Can H₈⁷⁺ as a piece of the simple cubic lattice hold together at any size?

Nuclei 1–8, each of charge 1, are fixed at (0,0,0), (0,1,0), (1,1,0), (1,1,1), (1,2,0), (1,2,1), (2,0,1) and (2,1,1), in units of a. An electron in ℝ³, at distances r₁, …, r₈ from them, has H = −½Δ − 1/r₁ − … − 1/r₈ in atomic units. Does its ground energy E(a), plus the nuclear repulsion, ever fall below hydrogen's −0.5? If the charges are multiplied by t, below which t* does some size fall under the scaled atom's −0.5t²?

Bounds are rounded outwards (lower ones down, upper ones up), with coefficients of −1/a² rounded up and sizes after "up to" rounded down. The gap comes from the printed bounds.

The point group C₂ makes the sites within {1,7}, {2,8}, {3,4} and {5,6} equivalent. The repulsion is u/a with u = 8/1 + 8/1.41 + 4/1.73 + 4/2.24 + 4/2.45, which with exact distances is between 19.3 and 19.4. So H₈⁷⁺ can be bound only where B = a(−0.5 − E) exceeds u.

Large a. For any vector field F, ‖∇ψ + Fψ‖² ≥ 0 shows that E is above the least value of W = potential + ½div F − ½F². Take F radial, of size Z(1 − r²/(0.5a)²), within 0.5a of each nucleus Z, and zero elsewhere. There the other charges Z′, at distances xa, attract by at most Φ/a + Gr/a², with Φ = Σ Z′/x and G = Σ Z′/(x(x − 0.5)). So W ≥ −Z²/2 − Φ/a − Gr/a² + (Z²r²/2 − 2Zr)/(0.5a)². Minimizing over r leaves −Z²/2 − Φ/a − (2 + 0.25G/Z)²/(0.5a²). Outside, W is harmonic, and it jumps up on leaving a sphere, so it is no lower. With exact distances and Φ and G rounded up, E is above the least of these:
site 1: Φ = 1/1 + 1/1.41 + 1/1.73 + 2/2.24 + 2/2.45 ≈ 4 and G = 1/(1×0.5) + 1/(1.41×0.914) + 1/(1.73×1.23) + 2/(2.24×1.74) + 2/(2.45×1.95) ≈ 4.18, giving −0.5 − 4/a − 18.6/a²;
site 2: Φ = 2/1 + 2/1.41 + 1/1.73 + 1/2.24 + 1/2.45 ≈ 4.85 and G = 2/(1×0.5) + 2/(1.41×0.914) + 1/(1.73×1.23) + 1/(2.24×1.74) + 1/(2.45×1.95) ≈ 6.49, giving −0.5 − 4.85/a − 26.3/a²;
site 3: Φ = 3/1 + 3/1.41 + 1/1.73 ≈ 5.7 and G = 3/(1×0.5) + 3/(1.41×0.914) + 1/(1.73×1.23) ≈ 8.79, giving −0.5 − 5.7/a − 35.3/a²;
site 5: Φ = 2/1 + 2/1.41 + 1/1.73 + 1/2.24 + 1/2.45 ≈ 4.85 and G = 2/(1×0.5) + 2/(1.41×0.914) + 1/(1.73×1.23) + 1/(2.24×1.74) + 1/(2.45×1.95) ≈ 6.49, giving −0.5 − 4.85/a − 26.3/a².

Small a. E rises with a (Lieb–Simon) from the united atom's −32, so B ≤ u up to a = 19.3/31.5 ≥ 0.61. Birman–Schwinger floors carry that on. They keep 2 shells of Sturmians a site, and overstate the attraction by giving all later shells the next one's strength, 1/3:
E(0.61) ≥ −9.36 covers a ≤ 19.3/8.86, so up to 2.1.
E(2.1) ≥ −5.61 covers a ≤ 19.3/5.11, so up to 3.7.
From 3.7 on, the large-a formula gives B ≤ 15.3 ≤ 19.3. So no size of this H₈⁷⁺ is bound. With 1 shell the steps only get to 1.9. It takes 2 steps with 2 shells (30 ms) and 2 steps with 3 shells (40 ms).

Charges times t, at size a/t, have t² times the energy and t³ times the repulsion, so t* = sup B/u. (Below it the cluster beats one atom and bare nuclei, though it may still break up in other ways.) The floors below use 8 shells, or where starred Neumann bracketing with a sphere around each nucleus. Between rows E rises, and a²E lies above its chord, being a minimum of functions linear in a. That gives a ceiling on B throughout the stretch from the row before. The last column, from Gaussians, is uncertified.
a | E ≥ | B ≤ | B ≤, throughout | B ≈
0.5 | −10.32 | 4.91 | 5.16 | 4.91
1 | −6.231 | 5.74 | 5.74 | 5.73
1.5 | −4.523 | 6.04 | 6.04 | 6.02
2 | −3.578 | 6.16 | 6.16 | 6.14
2.5 | −2.978 | 6.20 | 6.20 | 6.16
3 | −2.567 | 6.21 | 6.21 | 6.14
4 | −2.055 | 6.22 | 6.25 | 6.03
5 | −1.788 | 6.44 | 6.44 | 5.92
6 | −1.666 | 7.00 | 7.00 | 5.83
8 | −1.592 | 8.74 | 8.74 | 5.74
10 | −1.378* | 8.78 | 8.82 | 5.71
12 | −1.196* | 8.36 | 8.78 | 5.71
Beyond 12, the large-a formula gives B ≤ 8.65. At a = 2 a Sturmian trial function has E ≤ −3.551, so B reaches 6.1. The ceiling 8.82 comes from 8 ≤ a ≤ 10, where B is really about 5.71, so most of the slack there is in the floors. So 6.1/19.4 ≤ t* ≤ 8.82/19.3, or t* is in [0.314, 0.457], a gap of 46% of the lower end.